Saturation field of competing exchange on the J₁–J₂ diamond lattice, J = (−1, 0.4)

Spins 1/2 sit on the infinite J₁–J₂ diamond lattice. Its 3D cell has two sites (A1, A2), and A2(1,0,0) is A2 shifted by (1,0,0) cells. Each cell's 16 bonds form two symmetry classes:
class 1, J₁ = −1: A1–A2, A1–A2(1,0,0), A1–A2(0,1,0), A1–A2(0,0,−1) (first neighbours, making a connected net)
class 2, J₂ = 0.4: A1–A1(1,0,0), A1–A1(0,1,0), A1–A1(0,0,1), A1–A1(1,−1,0), A1–A1(1,0,1), A1–A1(0,1,1), A2–A2(1,0,0), A2–A2(0,1,0), A2–A2(0,0,1), A2–A2(1,−1,0), A2–A2(1,0,1), A2–A2(0,1,1) (second neighbours, making separate nets)
H = Σ J Sᵢ·Sⱼ − h Σ Sᶻᵢ counts each bond once, with ħ = 1. Bound h*, the least h at which the fully polarized state is a ground state.

Bounds, including the single magnon's threshold, are rounded outwards (lower ones down, upper ones up), and a tiny safety margin can shift even round values. Gaps and percentages come from the printed bounds, but the figure after “at least” is the exact difference, rounded down.

Let p₁, p₂ average the singlet projector Π = 1/4 − S·S by class, and n average ν = 1/2 − Sᶻ. A cell's energy exceeds the polarized state's by 4p₁ − 4.8 p₂ + 2hn. Since 0 ≤ Πᵢⱼ ≤ νᵢ + νⱼ, and the antiferromagnetic couplings sum to 4.8 at A1, h* ≤ 4.8.

Give a magnon, or one flipped spin, the amplitudes u = 1, 1 on A1, A2, changing sign with each step along the third axis. A bond's Π is then (Δu)²/2, and by class Σ(Δu)² is 4 and 6 × 2² = 24. So h* ≥ (−4 + 0.4 × 24)/(2 × 2) = 7/5 = 1.4.

Each of these optimized states lies below the polarized one for h under its entry, by interval arithmetic.
state | h* ≥
one magnon, with Bloch phases (30°, 170°, 70°) per cell | 1.512
two magnons over 3000 nearby relative positions, with Bloch phases (0°, 0°, 0°) per cell | 1.593
three magnons over 9000 nearby relative positions, with Bloch phases (0°, 0°, 0°) per cell | 1.531
18 unentangled spins, repeated by (2,−1,0) (1,2,1) (1,0,2), with n = 0.04 | 1.449
one 14-site cluster, repeated by (2,−1,0) (1,0,2) (0,2,1), with n = 0.08 | 1.468
one 16-site cluster joined by four 4-site gates, repeated by (2,−1,0) (1,0,2) (0,2,0), with n = 0.09 | 1.469
A search for compact bound states of four magnons found none that beats one magnon.

Spread the coefficients of 4p₁ − 4.8 p₂ + 2hn over a cluster to make an operator W, perhaps with added terms whose weights cancel over equivalent places. If W ≥ 0, then summing its symmetry copies shows that no state lies below the polarized one, so h* ≤ h. Here are six of 50 clusters tried with tuned weights, each the best trade-off of bound and simplicity in its size range, except V, picked as a weaker contrast:
I, A1 with four of its 16 neighbours: A1, A2, A2(1,0,0), A2(0,1,0), A2(0,0,−1)
II, a triangle with four of its 30 neighbours: A1, A2, A1(0,0,1), A1(−1,0,0), A1(0,−1,0), A1(1,0,1), A1(0,1,1)
III, a class-1 bond with six of its 24 neighbours: A1, A2, A1(−1,0,0), A1(0,−1,0), A1(0,0,1), A2(1,0,0), A2(0,1,0), A2(0,0,−1)
IV, a triangle with eight of its 30 neighbours: A1, A2, A1(0,0,1), A1(−1,0,0), A1(0,−1,0), A2(0,0,1), A2(0,0,−1), A2(1,0,0), A2(0,1,0), A2(1,0,1), A2(0,1,1)
V, a class-2 triangle with nine of its 31 neighbours: A1, A1(1,0,0), A1(0,0,−1), A2(1,0,0), A2(0,0,−1), A2(1,0,−1), A2(0,1,0), A2(1,1,0), A2(0,1,−1), A1(1,−1,0), A1(0,−1,−1), A1(1,−1,−1)
VI, a class-2 tetrahedron with ten of its 34 neighbours: A1, A1(1,0,0), A1(0,1,0), A1(0,0,−1), A2, A2(2,0,0), A2(0,2,0), A2(0,0,−2), A2(1,0,0), A2(0,1,0), A2(0,0,−1), A2(1,1,0), A2(1,0,−1), A2(0,1,−1)
The table has the best h at which a search by Newton's method certified each, to 0.001, with the number of free weights in brackets.
cluster | sites | equal weights | tuned weights | added pair terms | added three-site terms | gap relative to 1.593 | seconds
I | 5 | 2.751 | 1.857 (1) | none free | none free | 17% | 0.4
II | 7 | 3.417 | 1.857 (8) | 1.857 (18) | 1.857 (34) | 17% | 3
III | 8 | 2.058 | 1.836 (3) | 1.827 (7) | 1.809 (14) | 14% | 3
IV | 11 | 2.861 | 1.817 (14) | 1.808 (40) | not run | 13% | 7
V | 12 | 2.694 | 2.155 (4) | 2.127 (12) | not run | 34% | 6
VI | 14 | 2.731 | 1.807 (5) | 1.802 (11) | not run | 13% | 37

At h = 1.81, number the sites of VI from 1 to 14 and share out these weights evenly:
Π, class 1, total 4: 0.8 over 1–5, 2–6, 3–7, 4–8; 3.2 over 1–9, 1–10, 1–11, 2–9, 2–12, 2–13, 3–10, 3–12, 3–14, 4–11, 4–13, 4–14
Π, class 2, total −4.8: −0.03 over 1–2, 1–3, 1–4, 2–3, 2–4, 3–4; −2.11 over 5–9, 5–10, 5–11, 6–9, 6–12, 6–13, 7–10, 7–12, 7–14, 8–11, 8–13, 8–14; −2.66 over 9–10, 9–11, 9–12, 9–13, 10–11, 10–12, 10–14, 11–13, 11–14, 12–13, 12–14, 13–14
ν, total 3.62: −0.77 over 1, 2, 3, 4; 0.94 over 5, 6, 7, 8; 3.45 over 9, 10, 11, 12, 13, 14
With 1 to 6 flipped spins, W's lowest levels are 0.00083, 0.00008, 0.0050, 0.016, 0.039, 0.053, and no other sector of flipped spins goes below the least of them. Interval Cholesky factorization proves W ≥ 0.00007 outside the polarized state, where it vanishes, so h* ≤ 1.81. The table's 1.807 comes from a separate certificate at that h, with the weights tuned to seven decimals.

The best upper bound is the table's entry for VI with added pair terms, whose certificate isn't printed. So 1.593 ≤ h* ≤ 1.802. Cluster VI closes 93% of the distance from 4.8 to 1.593. The softest single magnon found would put the threshold at 1.512, which the state of two magnons proves too low by at least 0.081.